Laser alignment of 1,2,4,5-tetrazine at 100 GW/cm²

Treat 1,2,4,5-tetrazine (SMILES c1nncnn1) as a rigid rotor with polarizabilities 7.78, 8.88 and 4.55 Å³ along its principal axes of inertia a, b and c (B3LYP/def2-SVPD), in a linearly polarized, nonresonant laser. With no angular momentum about the polarization, a state is a function of the polarization's direction n = (x, y, z) in that frame. In GHz, with L = −i n×∇ on the unit sphere, rounded rotational constants, a coupling of 0.3163 per Å³·GW/cm² and an isotropic shift dropped,

H = 6.82 L_x² + 6.37 L_y² + 3.29 L_z² − 102x² − 137y².

Ignoring nuclear spin, bound the ground level E, the distance δ to the lowest level that is odd under n → −n, and the alignment ⟨y²⟩. All claims are about this model, not about experiment.

Bounds, including derived ones, are rounded outwards (lower ones down, upper ones up). Percentages come from the printed numbers.

Write X = x², Y = y² and Z = z², so that X + Y + Z = 1. Since ‖(iL_x − w·yz)ψ‖² ≥ 0, L_x² ≥ w(Z − Y) − w²YZ for any real w, and cyclically for the other axes. The choices w = (−3.82, 2.08, 2.6) give

6.82 L_x² ≥ −26.0524(Z − Y) − 99.520168YZ,
6.37 L_y² ≥ 13.2496(X − Z) − 27.559168ZX,
3.29 L_z² ≥ 8.554(Y − X) − 22.2404XY,

so H ≥ U ≈ −97.304X − 102.394Y − 39.302Z − 99.52YZ − 27.559ZX − 22.24XY. A quadratic on a triangle is lowest at a corner, or at a stationary point of an edge or of the inside. The corners give −97.304, −102.394 and −39.302, and the stationary points −105.727 at (0, 0.817, 0.183) and −105.700 at (0.386, 0.614, 0). Hence E ≥ −105.73, where the potential alone gives −137.

The table shows what each square is worth, with the other w's optimized again. If the w's add to zero, U is the local energy of the exponential of a quadratic form, as in Barta's method. Slack is the distance to the best upper bound below, −102.00520467, relative to the zero-point energy 35.0.

choice | bound | slack
all three free | −105.73 | 11%
sum zero: (−3.9, 1.54, 2.36) | −106.03 | 11%
without 6.82 L_x² | −123.7 | 62%
without 6.37 L_y² | −107.46 | 16%
without 3.29 L_z² | −110.44 | 24%

From above, |y|³ has ⟨y²⟩ = 7/9 and energy 10.11·9/5 − 137·7/9 − 102/9, so E ≤ −99.69, too high by 6.6% of the zero-point energy. To converge, keep the spherical harmonics of one parity up to degree J (Ritz's upper bound), and among the rest replace the potential by −137. That lowers H and leaves only degree J + 2 coupled, while higher degrees lie above 3.29(J + 4)(J + 5) − 137.

J (even, odd) | E | odd level | δ | time
0, 1 | [−127, −79] | [−110, −92] | [−31, 35] | 9 ms
2, 3 | [−103.3, −100.2] | [−101.24, −100.73] | [−1.1, 2.6] | 10 ms
4, 5 | [−102.016, −101.965] | [−101.0940, −101.0888] | [0.871, 0.928] | 10 ms
6, 7 | [−102.00525, −102.00493] | [−101.093103, −101.093081] | [0.91182, 0.91217] | 20 ms
8, 9 | [−102.00520550, −102.00520467] | [−101.09310006, −101.09310000] | [0.912104, 0.912106] | 20 ms

This passes the three squares at J = 2. Without the laser δ would be 9.66, so it is now 0.094 of that. E is concave in the coefficient 137 of −y², with slope −⟨y²⟩. It is at least −101.3072 at 136 and −102.7074 at 138, and at most −102.0052 midway. So (−101.3072 + 102.0052)/1 ≤ ⟨y²⟩ ≤ (−102.0052 + 102.7074)/1, and the b axis of 1,2,4,5-tetrazine has 0.6980 ≤ ⟨y²⟩ ≤ 0.7022. The last Ritz state has means (0.187, 0.7, 0.113) for (X, Y, Z), uncertified.

Gaps and ratios use the printed bounds unless stated. Intermediate decimals and uncertified values are each rounded from full precision.